Weighted clusters for the transverse-field Ising antiferromagnet on the J₁–J₂ kagome lattice, J = (1, 0.6), h = 1.2

Spins 1/2 with Pauli matrices X, Y, Z sit on the infinite J₁–J₂ kagome lattice. Its 2D cell has three sites (A1 to A3), and A2(1,−1) is A2 shifted by (1,−1) cells. Each cell's twelve bonds form two symmetry classes:
class 1, J₁ = 1: A1–A2, A1–A2(1,−1), A1–A3, A1–A3(0,−1), A2–A3, A2–A3(−1,0) (first neighbours, making a connected net)
class 2, J₂ = 0.6: A1–A2(1,0), A1–A2(0,−1), A1–A3(−1,0), A1–A3(1,−1), A2–A3(0,−1), A2–A3(−1,1) (second neighbours, making separate nets)
H = Σ J ZᵢZⱼ − h Σ Xᵢ counts each bond once, with h = 1.2. Bound the ground-state energy per site, e.

Bounds are rounded outwards (lower ones down, upper ones up). Unless stated otherwise, gaps and percentages come from the printed numbers.

Let z₁, z₂ be the means of ⟨ZZ⟩ over each class and x that of ⟨X⟩ over the sites. Then e = 2z₁ + 1.2 z₂ − 1.2 x. A site's X term anticommutes with its half of its bonds, of norm 3.2. Their squares add, so e ≥ −√(1.2² + 3.2²) ≥ −3.4177.

Any state bounds e from above. These repeat a unit along the given cell vectors, perhaps with commuting or disjoint gates on top, so that interval arithmetic can evaluate them on the infinite lattice.
optimized unit | repeated by | e ≤
three unentangled spins | (1,0) (0,1) | −1.6166
three spins with 12 commuting gates exp(−iθSᶻSᶻ), one a bond, in local axes | (1,0) (0,1) | −1.6523
one 15-site cluster | (2,−3) (1,1) | −1.6438
two 12-site clusters joined by four 4-site gates | (2,0) (2,−4) | −1.6554

For Anderson's cluster bound, spread one cell's total couplings, 6 for z₁, 3.6 for z₂ and −3.6 for x, over the matching terms in a cluster, to make an operator W. Averaged over its symmetry copies, ⟨W⟩ = 3e in the ground state, so e ≥ λ/3 for its lowest eigenvalue λ. The weights can be tuned, and other terms added with weights that cancel over equivalent places, since neither changes that average. These are six of 50 clusters tried with tuned weights, each the best trade-off of bound and simplicity in its size range, except IV, picked as a weaker contrast:
I, a triangle with two of its 13 neighbours: A1, A3, A2(1,0), A1(1,0), A2(1,−1)
II, a class-1 bond with five of its eleven neighbours: A1, A2, A3, A3(−1,0), A3(0,−1), A1(−1,0), A2(0,−1)
III, A1 with its eight neighbours: A1, A2, A3, A3(0,−1), A2(1,−1), A2(1,0), A2(0,−1), A3(−1,0), A3(1,−1)
IV, a class-2 triangle with six of its 15 neighbours: A1, A2(1,0), A3(1,−1), A2, A1(0,1), A3(1,0), A3(0,−1), A1(1,−1), A2(2,−1)
V, A1 with its eight neighbours and two further sites: A1, A2, A3, A3(0,−1), A2(1,−1), A1(1,0), A1(−1,0), A2(1,0), A2(0,−1), A3(−1,0), A3(1,−1)
VI, a class-1 triangle with ten of its twelve neighbours: A1, A2, A3, A1(0,1), A3(0,−1), A2(1,0), A2(1,−1), A1(1,0), A3(1,−1), A3(−1,0), A1(−1,1), A2(0,1), A2(0,−1)

The table has certified lower bounds on e, with the number of free weights in brackets. The gap is from a row's best bound to the best trial state's energy, relative to that energy's magnitude, 1.6554.
cluster | sites | bonds by class | equal weights | tuned weights | added pair terms | added three-site terms | gap | seconds
I | 5 | 4+4 | −2.0511 | −1.8283 (5) | −1.8030 (11) | −1.8016 (34) | 8.8% | 0.1
II | 7 | 8+6 | −1.8667 | −1.7691 (9) | −1.7453 (24) | −1.7350 (83) | 4.8% | 0.7
III | 9 | 10+8 | −2.1238 | −1.7406 (6) | −1.7286 (17) | −1.7180 (58) | 3.8% | 3
IV | 9 | 6+9 | −2.2373 | −1.8739 (3) | −1.8382 (7) | −1.8367 (23) | 11% | 1
V | 11 | 14+12 | −1.8198 | −1.7233 (9) | −1.7132 (30) | −1.7043 (139) | 3.0% | 46
VI | 13 | 17+14 | −1.8539 | −1.7102 (21) | not run | not run | 3.3% | 18
On V, tuned weights close 59% of the gap from −1.8198, added pair terms 6.1% and added three-site terms 5.4%. The 7 sites of II beat the 9 of IV by 0.1017.

Number the sites of V from 1 to 11. Each row's terms share its weight evenly.
for | terms | equal weight | mean in a ground state of that W | tuned weight
z₁ | 1–2, 1–3, 1–4, 1–5 | 12/7 | −0.064 | 3.71
z₁ | 2–3, 4–5 | 6/7 | −0.781 | 0.83
z₁ | 2–10, 3–8, 4–9, 5–11 | 12/7 | −0.612 | 1.23
z₁ | 6–8, 6–11, 7–9, 7–10 | 12/7 | −0.208 | 0.23
z₂ | 1–8, 1–9, 1–10, 1–11 | 1.2 | −0.184 | 1.82
z₂ | 2–4, 3–5 | 0.6 | −0.772 | 0.72
z₂ | 2–7, 3–6, 4–7, 5–6 | 1.2 | −0.056 | 0.76
z₂ | 8–11, 9–10 | 0.6 | −0.444 | 0.3
x | 1 | −18/55 | 0.825 | −1.32
x | 2, 3, 4, 5 | −72/55 | 0.443 | −1.63
x | 6, 7 | −36/55 | 0.884 | −0.09
x | 8, 9, 10, 11 | −72/55 | 0.632 | −0.56
Equal weights let z₁ be −0.781 on 2–3 but −0.064 on the equivalent 1–2. Tuning gives these two terms the weights 0.42 and 0.93, and both means become −0.284 in a mixture of the tuned W's lowest states. With these rounded weights, interval Cholesky factorization proves W ≥ −5.1699, so e ≥ −1.7233.

That optimum still tells apart operators that the lattice makes equivalent. Added terms equalize the sets (a), (b) and (c) in turn, each the best of up to four tried, using five of the 21 further free weights.
set | added terms | mean just before its turn | weight
(a) | Y₁Y₂, Y₁Y₃, Y₁Y₄, Y₁Y₅ | 0.169 | 0.37
(a) | Y₂Y₃, Y₄Y₅ | 0.122 | −0.35
(a) | Y₂Y₁₀, Y₅Y₁₁, Y₃Y₈, Y₄Y₉ | 0.149 | 0.11
(a) | Y₆Y₈, Y₆Y₁₁, Y₇Y₉, Y₇Y₁₀ | 0.126 | −0.13
(b) | Z₁Z₆, Z₁Z₇ | 0.471 | −0.26
(b) | Z₃Z₁₁, Z₅Z₈, Z₂Z₉, Z₄Z₁₀ | 0.526 | 0.26
(c) | Z₂Z₆, Z₄Z₆, Z₃Z₇, Z₅Z₇ | −0.258 | −0.27
(c) | Z₂Z₁₁, Z₅Z₁₀, Z₄Z₈, Z₃Z₉ | −0.223 | 0.27
The twelve earlier weights are now 4.42, 0.17, 1.53, −0.12, 2.22, 0.96, 0.3, 0.12, −1.76, −1.35, −0.04, −0.45. With this rounding, W ≥ −5.1477, so e ≥ −1.7159, a gain of 0.0074. With unrounded weights, the three steps bring 44%, 34% and 22% of the gain. The table's −1.7132 comes from a separate certificate, with all 30 free weights tuned to seven decimals.

The best lower bound is the table's entry for V with added three-site terms, whose certificate isn't printed. So −1.7043 ≤ e ≤ −1.6554, which is 0.0388 to 0.0877 below the unentangled state's −1.6166. Diagonalizing 12 sites with periods (2,0) (0,2) gives an uncertified −1.6991.
uncertified mean | optimum of cluster V | best trial state | difference × coefficient in e
z₁ | −0.2850 | −0.2889 | −0.0078
z₂ | −0.2774 | −0.2654 | 0.0144
x | 0.6678 | 0.6327 | 0.0421
The last column adds up to 0.0487, which differs from cluster V's gap of 0.0489 owing to rounding.

Retuning cluster V, without added terms, at other values of h gives these bounds, beside its uncertified means:
h | e ≥ | z₁ | z₂ | x
0.45 | −1.2733 | −0.33 | −0.32 | 0.51
0.7 | −1.4087 | −0.32 | −0.31 | 0.57
0.95 | −1.5587 | −0.30 | −0.30 | 0.63
1.45 | −1.9024 | −0.26 | −0.25 | 0.74
1.7 | −2.0948 | −0.24 | −0.22 | 0.79
2.2 | −2.5108 | −0.20 | −0.18 | 0.86
Used as a trial state at another h, the original ground state has energy e + (−x)(h − 1.2), which can't be below that row's bound. Since e ≤ −1.6554, h = 2.2 gives x ≤ (−2.5108 + 1.6554)/(−1) ≤ 0.856 and h = 0.45 gives x ≥ (−1.2733 + 1.6554)/0.75 ≥ 0.509.